Closed walks for free fermions on a graph of nine sites and 13 bonds

Each site has one fermion mode, and the number of particles is free. Enclose the lowest eigenvalue E₀ of
  (a) H = (−c₁†c₂ − c₁†c₃ − c₂†c₄ − c₂†c₅ − c₃†c₆ − c₃†c₇ − 2c₄†c₇ − c₄†c₈ − 2c₅†c₆ − c₅†c₉ − c₆†c₉ − c₇†c₈ − 2c₈†c₉ + h.c.)
  (b) H = (c₁†c₂ + c₁†c₃ − c₂†c₄ − c₂†c₅ − c₃†c₆ − c₃†c₇ − c₄†c₇ − c₄†c₈ − c₅†c₆ − c₅†c₉ − c₆†c₉ − c₇†c₈ − c₈†c₉ + h.c.)
  (c) H = (−2c₁†c₂ − 2c₁†c₃ − 3c₂†c₄ − 3c₂†c₅ − 3c₃†c₆ − 3c₃†c₇ − 3c₄†c₇ − 3c₄†c₈ − 3c₅†c₆ − 3c₅†c₉ − 3c₆†c₉ − 3c₇†c₈ − 3c₈†c₉ + h.c.) + c₁†c₁ + c₂†c₂ + c₃†c₃ + c₄†c₄ + c₅†c₅ + c₆†c₆ + c₇†c₇ + c₈†c₈ + c₉†c₉

Bounds, including intermediate ones, are rounded outwards (lower ones down, upper ones up). Percentages come from the rounded numbers as printed.

(a) Let T be the one-particle matrix. Filling its negative levels gives E₀ = (tr T − S)/2, with S = tr |T|. S is bounded through the traces of powers of T, which are sums over closed walks. Here tr T = 0. Applied to each site's unit vector, T, T² and T³ give
  site 1: (0, −1, −1, 0, 0, 0, 0, 0, 0), (2, 0, 0, 1, 1, 1, 1, 0, 0), (0, −4, −4, −2, −2, −2, −2, −2, −2)
  site 2 (and 3, in another order): (−1, 0, 0, −1, −1, 0, 0, 0, 0), (0, 3, 1, 0, 0, 2, 2, 1, 1), (−4, 0, −4, −8, −8, −2, −2, −4, −4)
  site 4 (and 5, 6, 7): (0, −1, 0, 0, 0, 0, −2, −1, 0), (1, 0, 2, 6, 1, 0, 1, 2, 2), (−2, −8, −2, −4, −2, −6, −16, −11, −5)
  site 8 (and 9): (0, 0, 0, −1, 0, 0, −1, 0, −2), (0, 1, 1, 2, 2, 2, 2, 6, 0), (−2, −4, −4, −11, −5, −5, −11, −4, −16)
Their squared norms add up to tr T² = 2 + 2·3 + 4·6 + 2·6 = 44, tr T⁴ = 8 + 2·20 + 4·51 + 2·54 = 360 and tr T⁶ = 56 + 2·200 + 4·530 + 2·600 = 3776. By Hölder's inequality, √((tr T²)³/tr T⁴) ≤ S ≤ √(n tr T²) for n sites. That is √(44³/360) ≤ S ≤ √(9·44), or 15.3825 ≤ S ≤ 19.8998.

By the rows' sums of absolute values, every level has a size x between 0 and 4. Sum over the levels a polynomial that is nonnegative there, and whose only odd power is x:
  (x − 2)²(4 − x)(x + 8) = −x⁴ + 44x² − 144x + 128, so S ≤ (−360 + 44·44 + 128·9)/144 = 341/18 ≤ 18.9445
  (x² − 5x + 5)²(x² + 10x + 30) = x⁶ − 35x⁴ + 575x² − 1250x + 750, so S ≤ (3776 − 35·360 + 575·44 + 750·9)/1250 = 18.5808
  x(2x − 5)²(4 − x)(36x² + 324x + 845) = −144x⁶ + 4504x⁴ − 56325x² + 84500x, so S ≥ (144·3776 − 4504·360 + 56325·44)/84500 ≥ 16.5751
Finally, E₀ = −S/2.

Hence −9.2904 ≤ E₀ ≤ −8.2875, a gap of 12% of the upper bound's depth below the spectrum's mean (at 0). Numerically (uncertified) E₀ ≈ −8.9394, so the upper bound has 65% of the slack.

(b) Here tr T = 0. Applied to each site's unit vector, T, T² and T³ give
  site 1: (0, 1, 1, 0, 0, 0, 0, 0, 0), (2, 0, 0, −1, −1, −1, −1, 0, 0), (0, 4, 4, 1, 1, 1, 1, 2, 2)
  site 2 (and 3): (1, 0, 0, −1, −1, 0, 0, 0, 0), (0, 3, 1, 0, 0, 1, 1, 1, 1), (4, 0, −2, −5, −5, −2, −2, −2, −2)
  site 4 (and 5, 6, 7): (0, −1, 0, 0, 0, 0, −1, −1, 0), (−1, 0, 1, 3, 1, 0, 1, 1, 1), (1, −5, −2, −2, −1, −3, −5, −5, −2)
  site 8 (and 9): (0, 0, 0, −1, 0, 0, −1, 0, −1), (0, 1, 1, 1, 1, 1, 1, 3, 0), (2, −2, −2, −5, −2, −2, −5, −2, −5)
So tr T² = 2 + 2·3 + 4·3 + 2·3 = 26, tr T⁴ = 8 + 2·14 + 4·15 + 2·15 = 126 and tr T⁶ = 44 + 2·86 + 4·98 + 2·99 = 806. By Hölder's inequality, √(26³/126) ≤ S ≤ √(9·26), or 11.8106 ≤ S ≤ 15.2971.

Now x ≤ 3:
  (2x − 3)²(3 − x)(x + 6) = −4x⁴ + 99x² − 243x + 162, so S ≤ (−4·126 + 99·26 + 162·9)/243 = 392/27 ≤ 14.5186
  (2x² − 9x + 8)²(4x² + 36x + 97) = 16x⁶ − 456x⁴ + 6033x² − 11664x + 6208, so S ≤ (16·806 − 456·126 + 6033·26 + 6208·9)/11664 ≤ 14.4179
  x(x − 2)²(3 − x)(7x² + 49x + 100) = −7x⁶ + 131x⁴ − 1012x² + 1200x, so S ≥ (7·806 − 131·126 + 1012·26)/1200 = 1931/150 ≥ 12.8733
Finally, E₀ = −S/2.

Hence −7.2090 ≤ E₀ ≤ −6.4366, a gap of 12% of the upper bound's depth below the spectrum's mean (at 0). Numerically E₀ ≈ −6.9375, so the upper bound has 65% of the slack.

(c) Here tr T = 9. Applied to each site's unit vector, T, T² and T³ give
  site 1: (1, −2, −2, 0, 0, 0, 0, 0, 0), (9, −4, −4, 6, 6, 6, 6, 0, 0), (25, −58, −58, 0, 0, 0, 0, −36, −36)
  site 2 (and 3): (−2, 1, 0, −3, −3, 0, 0, 0, 0), (−4, 23, 4, −6, −6, 9, 9, 9, 9), (−58, 67, −42, −129, −129, −12, −12, −27, −27)
  site 4 (and 5, 6, 7): (0, −3, 0, 1, 0, 0, −3, −3, 0), (6, −6, 9, 28, 9, 0, 3, 3, 9), (0, −129, −12, 28, 0, −81, −117, −117, −27)
  site 8 (and 9): (0, 0, 0, −3, 0, 0, −3, 1, −3), (0, 9, 9, 3, 9, 9, 3, 28, −6), (−36, −27, −27, −117, −27, −27, −117, 28, −144)
So tr T² = 9 + 2·23 + 4·28 + 2·28 = 223, tr T⁴ = 257 + 2·957 + 4·1117 + 2·1162 = 8963 and tr T⁶ = 9945 + 2·44645 + 4·52237 + 2·53110 = 414403. By Hölder's inequality, √(223³/8963) ≤ S ≤ √(9·223), or 35.1747 ≤ S ≤ 44.7996.

Now x ≤ 10:
  (2x − 9)²(10 − x)(x + 19) = −4x⁴ + 1003x² − 7569x + 15390, so S ≤ (−4·8963 + 1003·223 + 15390·9)/7569 ≤ 43.1137
  (x² − 10x + 21)²(x² + 20x + 121) = x⁶ − 137x⁴ + 9223x² − 42000x + 53361, so S ≤ (414403 − 137·8963 + 9223·223 + 53361·9)/42000 ≤ 41.0346
Finally, E₀ = (9 − S)/2.

Hence −16.0173 ≤ E₀ ≤ −13.0873, a gap of 17% of the upper bound's depth below the spectrum's mean (at 9/2). Numerically E₀ ≈ −15.6619, so the upper bound has 88% of the slack.